Adding strictly correlated atoms to 11 sites of a triangular lattice

A finite lattice model has any number of atoms, at most one per site. Along two unit vectors at 60°, the sites are A (0,0), B (1,1), C (5,0), D (4,1), E (5,1), F (4,2), G (5,2), H (3,3), J (4,3), K (5,3), L (4,4):

  A         C
     B     D E
            F G
           H J K
              L

The soft-core pair energy 100/(1 + r⁶/27) is rounded to w = 96, 50, 30, 7, 4, 2, 1, 1, 0, 0, 0, 0, 0, 0, 0, 0, 0, 0 at squared distances r² = 1, 3, 4, 7, 9, 12, 13, 16, 19, 21, 25, 27, 28, 31, 37, 39, 48, 49. For 0 ≤ x ≤ 1 the mean occupations are ρ = A x, B x, C 0.3, D 0.4, E 0.4, F 0.4, G 0.3, H 0.4, J 0.3, K 0.2, L x. A plan is a mixture of configurations (lists of occupied sites) with these means, and V(x) is the least mean repulsion of any plan.

The pair energies are
   B C  D  E  F  G  H  J  K  L
A 50 0  0  0  0  0  0  0  0  0
B    1  4  1  1  0  2  0  0  0
C      96 96 50 30  7  7  4  1
D         96 96 50 50 30  7  4
E            96 96 30 50 30  7
F               96 96 96 50 30
G                  50 96 96 50
H                     96 30 50
J                        96 96
K                           96

Lower bounds. For a potential u on the sites, let c be the least of repulsion minus summed u over the 2048 configurations. Averaging over a plan gives V(x) ≥ c + Σ u_i ρ_i(x), a line of slope u_A + u_B + u_L. Each u below is optimal at the stated x, and a configuration that attains c is in brackets.
1. At x = 0, u = (0, 2, 69, 132, 146, 186, 145, 109, 134, 71, 37) has c = 153 − 389 = −236 (ACFJ) and Σuρ = 347.8 + 39x, so V ≥ 111.8 + 39x.
2. At x = 1, u = (50, 56, 82, 151, 154, 217, 173, 172, 219, 156, 153) has c = 332 − 777 = −445 (ABCFJL) and Σuρ = 451 + 259x, so V ≥ 6 + 259x.
3. Lines 1 and 2 cross at x ≈ 0.48, where u = (0, 3, 101, 150, 153, 178, 153, 133, 173, 104, 101) has c = 188 − 488 = −300 (ACGHL) and Σuρ = 394.5 + 104x, so V ≥ 94.5 + 104x.
4. Lines 1 and 3 cross at x ≈ 0.27, where u = (0, 2, 80, 143, 146, 186, 146, 120, 146, 83, 60) has c = 153 − 412 = −259 (ACFJ) and Σuρ = 366.2 + 62x, so V ≥ 107.2 + 62x.
5. Lines 2 and 3 cross at x ≈ 0.57, where u = (50, 53, 101, 150, 153, 178, 153, 133, 179, 110, 107) has c = 205 − 561 = −356 (ABCFJ) and Σuρ = 397.5 + 210x, so V ≥ 41.5 + 210x.
6. Lines 3 and 4 cross at x ≈ 0.30, where u = (0, 2, 101, 150, 153, 179, 153, 133, 173, 104, 101) has c = 153 − 453 = −300 (ACFJ) and Σuρ = 394.9 + 103x, so V ≥ 94.9 + 103x.
7. Lines 2 and 5 cross at x ≈ 0.72, where u = (50, 54, 85, 152, 153, 215, 170, 169, 215, 130, 127) has c = 332 − 746 = −414 (ABCFJL) and Σuρ = 442.6 + 231x, so V ≥ 28.6 + 231x.
8. Lines 5 and 7 cross at x ≈ 0.61, where u = (50, 54, 85, 152, 153, 212, 170, 166, 212, 127, 124) has c = 205 − 613 = −408 (ABCFJ) and Σuρ = 438.7 + 228x, so V ≥ 30.7 + 228x.
9. Lines 2 and 7 cross at x ≈ 0.81, where u = (50, 56, 84, 153, 154, 217, 171, 172, 217, 154, 151) has c = 332 − 775 = −443 (ABCFJL) and Σuρ = 450.8 + 257x, so V ≥ 7.8 + 257x.

Upper bounds. At both ends, and wherever the highest line changes, a plan attains it:
x = 0: 0.2 CGH + 0.2 EF + 0.1 CFJ + 0.1 DEJ + 0.1 DFK + 0.1 DGH + 0.1 DJ + 0.1 EHK costs 0.2·87 + 0.2·96 + 0.1·153 + 0.1·176 + 0.1·153 + 0.1·150 + 0.1·30 + 0.1·90 = 111.8.
Lines 1 and 4, x = 4.6/23 = 0.2: 0.2 BEFL + 0.2 CGH + 0.1 ADFK + 0.1 ADGH + 0.1 CFJ + 0.1 DEJ + 0.1 DJ + 0.1 EHK costs 0.2·135 + 0.2·87 + 0.1·153 + 0.1·150 + 0.1·153 + 0.1·176 + 0.1·30 + 0.1·90 = 119.6.
Lines 4 and 6, x = 12.3/41 = 0.3: 0.3 BEFL + 0.2 ADHK + 0.2 CGH + 0.1 ADGJ + 0.1 CFJ + 0.1 DEJ costs 0.3·135 + 0.2·87 + 0.2·87 + 0.1·176 + 0.1·153 + 0.1·176 = 125.8.
Lines 6 and 3, x = 0.4: 0.3 BEFL + 0.2 ADHK + 0.1 ACGHL + 0.1 ADGJ + 0.1 BCFJ + 0.1 CGH + 0.1 DEJ costs 0.3·135 + 0.2·87 + 0.1·188 + 0.1·176 + 0.1·155 + 0.1·87 + 0.1·176 = 136.1.
Lines 3 and 5, x = 53/106 = 0.5: 0.3 BEFL + 0.2 ADHK + 0.1 ACGHL + 0.1 ADEJ + 0.1 ADGJ + 0.1 BCFJ + 0.1 BCGHL costs 0.3·135 + 0.2·87 + 0.1·188 + 0.1·176 + 0.1·176 + 0.1·155 + 0.1·191 = 146.5.
Lines 5 and 8, x = 10.8/18 = 0.6: 0.2 ADHK + 0.2 BCGHL + 0.2 BEFL + 0.1 ABCFJ + 0.1 ABEFL + 0.1 ADEJL + 0.1 ADGJ costs 0.2·87 + 0.2·191 + 0.2·135 + 0.1·205 + 0.1·185 + 0.1·283 + 0.1·176 = 167.5.
Lines 8 and 7, x = 2.1/3 = 0.7: 0.3 ABEFL + 0.2 BCGHL + 0.1 ABCFJ + 0.1 ADEJL + 0.1 ADGHL + 0.1 ADHK + 0.1 BDJK costs 0.3·185 + 0.2·191 + 0.1·205 + 0.1·283 + 0.1·254 + 0.1·87 + 0.1·137 = 190.3.
Lines 7 and 9, x = 20.8/26 = 0.8: 0.3 ABEFL + 0.2 ABCGHL + 0.2 BDJK + 0.1 ABCFJL + 0.1 ADEHL + 0.1 ADGHL costs 0.3·185 + 0.2·241 + 0.2·137 + 0.1·332 + 0.1·237 + 0.1·254 = 213.4.
Lines 9 and 2, x = 1.8/2 = 0.9: 0.3 ABEFL + 0.2 ABCGHL + 0.1 ABCFJL + 0.1 ABDHKL + 0.1 ABDJK + 0.1 ADGHL + 0.1 BDEJL costs 0.3·185 + 0.2·241 + 0.1·332 + 0.1·293 + 0.1·187 + 0.1·254 + 0.1·288 = 239.1.
x = 1: 0.2 ABCGHL + 0.2 ABEFL + 0.1 ABCFJL + 0.1 ABDEJL + 0.1 ABDFKL + 0.1 ABDGHL + 0.1 ABDJL + 0.1 ABEHKL costs 0.2·241 + 0.2·185 + 0.1·332 + 0.1·338 + 0.1·338 + 0.1·310 + 0.1·184 + 0.1·296 = 265.
Mixing neighbouring plans attains it in between, so V is exact throughout. Its greatest sag below its end-to-end chord is 41.9, and relative to that the largest gap was 33% with 2 lines, 18% with 3 or 4, 5.5% with 5 or 6, 0.61% with 7 and 0.44% with 8.

At a kink two potentials are optimal, so their difference stops a combination of counts n from fluctuating:
x | slope | in every optimal plan
0.2 | 39 → 62 | 23n(L) + 12n(JK) + 11n(CDH) + n(G) = 23, and also n(GJKL) = 1
0.3 | 62 → 103 | 41n(L) + 27n(J) + 21n(CK) + 13n(H) + 7n(DEG) − 7n(F) = 41, and also n(HJL) = 1
0.4 | 103 → 104 | n(B) − n(F) = 0
0.5 | 104 → 210 | 25n(AB) + 3n(JKL) = 28
0.6 | 210 → 228 | 34n(F) + 33n(HJ) + 17n(GKL) + 2n(D) + n(B) − 16n(C) = 52, and also n(BD) = 1
0.7 | 228 → 231 | n(FHJKL) = 2
0.8 | 231 → 257 | 24n(KL) + 3n(H) + 2n(BFJ) + n(DEG) − n(C) = 29, and also n(KL) = 1
0.9 | 257 → 259 | n(GJKL) − n(CD) = 1
For any bias b between 104 and 210, V(x) − bx is least at x = 0.5. The mean total is whole at x = 0.1, 13/30 and 23/30, with no kink.